Solvable potentials from below for a Hulthén potential with exponential terms

(a) A particle in three dimensions has H = −∇² + V with V = −6/(e^r − 1) − 10e^(−r) (ħ²/2m = 1). E₀ < E₁ < … are its levels among s states. Bound the first levels from below, each by its own solvable potential, and enclose the spacing E₁ − E₀.
(b) As in (a), with V = −10/(e^r − 1) − 10e^(−r).

Bounds are rounded outwards (lower ones down, upper ones up). Percentages and bounds on E₁ − E₀ come from the rounded numbers as printed.

(a) On u = rψ, with u(0) = 0, H acts as −u″ + Vu. Put z = 1 − e^(−r) ∈ (0, 1), so that z′ = 1 − z and V = −6/z − 4 + 10z.

By the min–max principle, V ≥ V₀ + C everywhere puts each level at least C above the matching level of V₀. The best V₀ can differ for each n.

Level n = 0. The Hulthén potential V₀ = −13/(2z) has levels eₙ = −(13/2 + (n + 1)²)²/(2n + 2)² while (n + 1)² < 13/2, and a continuum from −13/2. Since
  z(V − V₀ − 2/5) = 1/2 − 22z/5 + 10z² = 10(z − 11/50)² + 2/125 ≥ 0
min–max gives E₀ ≥ −225/16 + 2/5 = −1093/80.

Level n = 1. The Hulthén potential V₀ = −9/z has levels eₙ = −(9 + (n + 1)²)²/(2n + 2)² while (n + 1)² < 9, and a continuum from −9. Since
  z(V − V₀ − 76/11) = 3 − 120z/11 + 10z² = 10(z − 6/11)² + 3/121 ≥ 0
min–max gives E₁ ≥ −169/16 + 76/11 = −643/176.

Level n = 2. The Hulthén potential V₀ = −13/z has levels eₙ = −(13 + (n + 1)²)²/(2n + 2)² while (n + 1)² < 13, and a continuum from −13. Since
  z(V − V₀ − 38/3) = 7 − 50z/3 + 10z² = 10(z − 5/6)² + 1/18 ≥ 0
min–max gives E₂ ≥ −121/9 + 38/3 = −7/9.

Upper bounds. The eigenvalues of H on any two-dimensional subspace, its Ritz values, lie above E₀ and E₁ in turn. Take φ = z e^(−r) and the orthogonal χ = (z − 3/5)φ. Matrix elements are taken as (g, Hh) = ∫(g′h′ + Vgh). Averaging over the normalized φ², ⟨zⁿ⁺¹⟩/⟨zⁿ⟩ = (n + 3)/(n + 5), so ⟨1/z²⟩ = 6, ⟨1/z⟩ = 2, ⟨z⟩ = 3/5, ⟨z²⟩ = 2/5 and ⟨z³⟩ = 2/7. Then
  (φ, Hφ) = ⟨1/z² − 10/z + 10z⟩ = 6 − 20 + 6 = −8
  (φ, Hχ) = ⟨−3/(5z²) + 8/z − 13 − 4z + 10z²⟩ = −18/5 + 16 − 13 − 12/5 + 4 = 1
  (χ, Hχ) = ⟨9/(25z²) − 6/z + 98/5 − 84z/5 − 7z² + 10z³⟩ = 54/25 − 12 + 98/5 − 252/25 − 14/5 + 20/7 = −46/175
  ‖χ‖² = ⟨9/25 − 6z/5 + z²⟩ = 9/25 − 18/25 + 2/5 = 1/25
The Ritz values solve (E + 8)(E + 46/7) = 25, so E₀ ≤ −51/7 − √((5/7)² + 25) = −51/7 − 25√2/7 < −12.3 and E₁ ≤ −51/7 + √((5/7)² + 25) = 25√2/7 − 51/7 < −2.2.

So −13.7 ≤ E₀ ≤ −12.3 and −3.7 ≤ E₁ ≤ −2.2, which gives 8.6 ≤ E₁ − E₀ ≤ 11.5. Numerically (not certified) the levels are −12.71, −2.35 and −0.09, so the lower bounds −13.7, −3.7 and −0.8 miss by 9.6%, 13% and 6.9% of the first spacing.

(b) Put z = 1 − e^(−r) ∈ (0, 1), so that z′ = 1 − z and V = 10z − 10/z.

Level n = 0. The Hulthén potential V₀ = −31/(3z) has levels eₙ = −(31/3 + (n + 1)²)²/(2n + 2)² while (n + 1)² < 31/3, and a continuum from −31/3. Since
  z(V − V₀ − 18/5) = 1/3 − 18z/5 + 10z² = 10(z − 9/50)² + 7/750 ≥ 0
min–max gives E₀ ≥ −289/9 + 18/5 = −1283/45.

Level n = 1. The Hulthén potential V₀ = −13/z has levels eₙ = −(13 + (n + 1)²)²/(2n + 2)² while (n + 1)² < 13, and a continuum from −13. Since
  z(V − V₀ − 120/11) = 3 − 120z/11 + 10z² = 10(z − 6/11)² + 3/121 ≥ 0
min–max gives E₁ ≥ −289/16 + 120/11 = −1259/176.

Level n = 2. The Hulthén potential V₀ = −15/z has levels eₙ = −(15 + (n + 1)²)²/(2n + 2)² while (n + 1)² < 15, and a continuum from −15. Since
  z(V − V₀ − 113/8) = 5 − 113z/8 + 10z² = 10(z − 113/160)² + 31/2560 ≥ 0
min–max gives E₂ ≥ −16 + 113/8 = −15/8.

Upper bounds. Take φ = z e^(−2r) and the orthogonal χ = (z − 3/7)φ. Averaging over the normalized φ², ⟨zⁿ⁺¹⟩/⟨zⁿ⟩ = (n + 3)/(n + 7), so ⟨1/z²⟩ = 15, ⟨1/z⟩ = 3, ⟨z⟩ = 3/7, ⟨z²⟩ = 3/14 and ⟨z³⟩ = 5/42. Then
  (φ, Hφ) = ⟨1/z² − 16/z + 9 + 10z⟩ = 15 − 48 + 9 + 30/7 = −138/7
  (φ, Hχ) = ⟨−3/(7z²) + 62/(7z) − 167/7 + 54z/7 + 10z²⟩ = −45/7 + 186/7 − 167/7 + 162/49 + 15/7 = 85/49
  (χ, Hχ) = ⟨9/(49z²) − 228/(49z) + 1117/49 − 1688z/49 + 52z²/7 + 10z³⟩ = 135/49 − 684/49 + 1117/49 − 5064/343 + 78/49 + 25/21 = −401/1029
  ‖χ‖² = ⟨9/49 − 6z/7 + z²⟩ = 9/49 − 18/49 + 3/14 = 3/98
The Ritz values solve (E + 138/7)(E + 802/63) = 14450/147, so E₀ ≤ −146/9 − √((220/63)² + 14450/147) = −146/9 − 5√358/9 < −26.73 and E₁ ≤ −146/9 + √((220/63)² + 14450/147) = 5√358/9 − 146/9 < −5.71.

So −28.52 ≤ E₀ ≤ −26.73 and −7.16 ≤ E₁ ≤ −5.71, which gives 19.57 ≤ E₁ − E₀ ≤ 22.81. Numerically (not certified) the levels are −27.799, −5.779 and −0.890, so the lower bounds −28.52, −7.16 and −1.88 miss by 3.3%, 6.3% and 4.5% of the first spacing.